Three proposed lower bounds for three attracting masses, 3, 5 and 7

In the 3D continuum (ħ = 1), three particles with masses 3, 5 and 7 have
H = p₁²/6 + p₂²/10 + p₃²/14 − 1/r₁₂ − 2/r₁₃ − 5/r₂₃.
E is the bottom of the spectrum at zero total momentum.
Test these claims.
(a) E is concave in the inverse masses and couplings, so they may be replaced by their means, 71/315 and 8/3. Hall and Post's bound then gives E ≥ −(9/8)·(8/3)²/(71/315).
(b) With reduced masses 15/8, 2.1 and 35/12, no pair can lie below its own ground state, so E ≥ −15/16 − 4.2 − 875/24.
(c) Replace each −g/r by its tangent in r², −3g/(2d) + gr²/(2d³), with g/d³ = 8mᵢmⱼ. All six modes then have frequency √120, so E ≥ 3√120 − 1.5·(120^(1/3) + 672^(1/3) + 7000^(1/3)).

Final and intermediate bounds are rounded outwards (lower ones down, upper ones up) unless marked otherwise, with their coefficients rounded in the safe direction. The gap comes from the printed bounds.

1. A trial state. Any state's mean energy bounds E from above. Put r₁₂ = x + y, r₁₃ = x + z, r₂₃ = y + z, with volume r₁₂r₁₃r₂₃ dx dy dz. For the weight exp(−αx − βy − γz), let Π = αβγ. In units of 1/Π³, the overlap (the integral of 1) is 2(α + β + γ)(αβ + αγ + βγ) − 4Π, and the integral of 1/r₁₂ is 2α²β² + (α + β + γ)Π. By parts, ψ = e^(−F) has ⟨p²⟩ = ⟨∇²F⟩/2. Take ψ = exp(−r₁₂/2 − r₁₃ − 3r₂₃).
ψ² has (α, β, γ) = (3, 7, 8), Π = 168 and overlap 2·18·101 − 4·168 = 2964. 1/r₁₂ gives 2·21² + 3024 = 3906, 1/r₁₃ gives 2·24² + 3024 = 4176 and 1/r₂₃ gives 2·56² + 3024 = 9296.
Then p₁² gives (1/2)·3906 + 4176 = 6129, p₂² gives (1/2)·3906 + 3·9296 = 29841 and p₃² gives 4176 + 3·9296 = 32064. The kinetic energy is (1/6)·6129 + 0.1·29841 + (1/14)·32064 = 220356/35 and the net attraction is 3906 + 2·4176 + 5·9296 = 58738.
Multiplying the exponents by λ gives ⟨H⟩ ≤ 2.1242λ² − 19.817λ. At λ ≈ 4.665, E ≤ −19.817²/(4·2.1242) ≤ −46.21.

2. A bound that holds. Each of these momenta is conjugate to its pair's separation, and is squared using p₁ + p₂ + p₃ = 0:
k₁₂ = 0.9p₁ − p₂/10, k₁₂² = 0.9p₁² + p₂²/10 − 0.09p₃²
k₁₃ = 0.9p₁ − p₃/10, k₁₃² = 0.9p₁² − 0.09p₂² + p₃²/10
k₂₃ = 5p₂/8 − 3p₃/8, k₂₃² = −15p₁²/64 + 5p₂²/8 + 3p₃²/8
The kinetic energy is at least 0.0787k₁₂² + 0.15k₁₃² + 0.169k₂₃², term by term:
p₁²: 0.9·0.0787 + 0.9·0.15 − (15/64)·0.169 ≤ 1/6
p₂²: 0.1·0.0787 − 0.09·0.15 + (5/8)·0.169 ≤ 0.1
p₃²: −0.09·0.0787 + 0.1·0.15 + (3/8)·0.169 ≤ 1/14
As ak² − g/r ≥ −g²/(4a), E ≥ −(1/0.0787 + 4/0.15 + 25/0.169)/4 ≥ −46.83.

3. The claims.
(a) comes to −35.50 (rounded down), and is false: the trial state lies at least 10.71 below it. Concavity runs the other way: the symmetric system is the mean of the six relabellings of this one, so its energy is at least E.
(b) comes to −41.60 (rounded down), and is false: the trial state lies at least 4.61 below it. At zero total momentum the pairs' kinetic energies add up to the total only with the weights (mᵢ + mⱼ)/15, which are 8/15, 2/3 and 4/5.
(c) comes to −16.37 (rounded down), and is false: the trial state lies at least 29.84 below it. −1/r is concave in r², so its tangents lie above it, and the number is an upper bound.

Result: −46.83 ≤ E ≤ −46.21. The gap is 1.3% of the trial state's total binding, 46.21.